Two bosons and an impurity in a one-dimensional trap

Two identical bosons A of mass 4 and an atom B of mass 1 move on a continuous line, each in a harmonic trap with ħ = ω = 1. Pairs repel by gδ(x − x′), with g(AA) = 10 and g(AB) = 0.5. E is the lowest level of even parity of the internal motion, without the centre of mass's ½.

Bounds are rounded outwards (lower ones down, upper ones up). Gaps come from the printed numbers.

In mass-scaled coordinates this is a plane oscillator, where a pair of reduced mass μ makes a δ line of strength γ = g√μ: 10√2 = 14.142 for AA and 0.5√(4/5) = 0.44721 for AB. Each ordering fills a wedge of angle φ, with cos²φ = 2 × (4/5)/4² = 1/10 (71.57°) for AAB and cos²φ = (4/5) × (4/5)/1² = 16/25 (36.87°) for ABA. Free levels are 1, 3, 3, 5, 5, 5, 7, 7, …, and hard cores on all three pairs give 1 + 180°/71.57° in AAB, so 1 ≤ E ≤ 3.516.

In the free state with (0, 0) quanta along and across AA, √π V = 14.142 + 2 × 0.44721 ≈ 15.036, so first order estimates 1 + 15.036/√π = 9.483, beyond even the hard-core value.

Weinstein weakens each line by letting it act on only n Hermite modes. With G their free resolvent, each negative eigenvalue of 1/γ + G(ε) is a level lifted above ε. Take ε = 2.14 and the mode exp(−x²/2), which leaves 1.64 for the motion across. On one line G = Γ(−0.57)/2Γ(−0.07) = 0.1210. Between lines √π G = Σⱼ C(2j, j) 4⁻ʲ cos²ʲφ/(2j + 1 − ε):
AA and AB: −1/1.14 + (1/20)/0.86 + (3/800)/2.86 + (1/3200)/4.86 + 2.73×10⁻⁵/6.86 + …, so the whole series gives G = −0.4613
AB and the other AB: −1/1.14 + (8/25)/0.86 + (96/625)/2.86 + (256/3125)/4.86 + 0.0459/6.86 + …, so G = −0.2380.
On AA and the normalized sum of the AB modes (whose coupling to AA gains √2), 1/γ + G = [[0.0707 + 0.1210, −0.6524], [−0.6524, 2.2361 + 0.1210 − 0.2380]], with eigenvalues −0.0084 and 2.32. Of one free level under 2.14, none can stay, so E ≥ 2.14. At 2.19, [[0.235, −0.620], [−0.620, 2.197]] lifts zero of one, too few.

Rayleigh–Ritz with polynomials in each wedge's polar coordinates gives upper bounds. Gaps are relative to the shift from 1, about 1.32.
n | trial functions | lower | upper | gap | time
1 | 6 | 2.14 | 2.34 | 15% | 70 ms
2 | 15 | 2.298 | 2.318 | 1.5% | 80 ms
4 | 45 | 2.3132 | 2.3168 | 0.27% | 0.10 s
8 | 91 | 2.31585 | 2.31680 | 0.072% | 0.15 s
16 | 191 | 2.31650 | 2.31680 | 0.023% | 0.28 s
32 | 305 | 2.316702 | 2.316797 | 0.0072% | 0.81 s
So 2.316702 ≤ E ≤ 2.316797. Eight modes give 1.401 without AA (whose trial ⟨V⟩ is 0.073) and 1.922 without AB (whose trial ⟨V⟩ is 0.333).

The same methods enclose the other low levels of this symmetry.
level | free | bounds (lower at n = 8) | all cores hard
second | 3 | [4.026450, 4.026508] | 3 + 180°/71.57° ≈ 5.515 in AAB
third | 3 | [4.2479, 4.2504] | 1 + 180°/36.87° ≈ 5.882 in ABA
fourth | 5 | [5.889698, 5.889702] | 1 + 360°/71.57° ≈ 6.030 in AAB
fifth | 5 | [6.00366, 6.00381] | 5 + 180°/71.57° ≈ 7.515 in AAB
sixth | 5 | [6.1963, 6.2009] | 3 + 180°/36.87° ≈ 7.882 in ABA

Scaling all couplings:
g(AA), g(AB) | lower at n = 16 | upper
1, 0.05 | 1.535118 | 1.535135
5, 0.25 | 2.06515 | 2.06533
20, 1 | 2.63522 | 2.63559
100, 5 | 3.30977 | 3.30990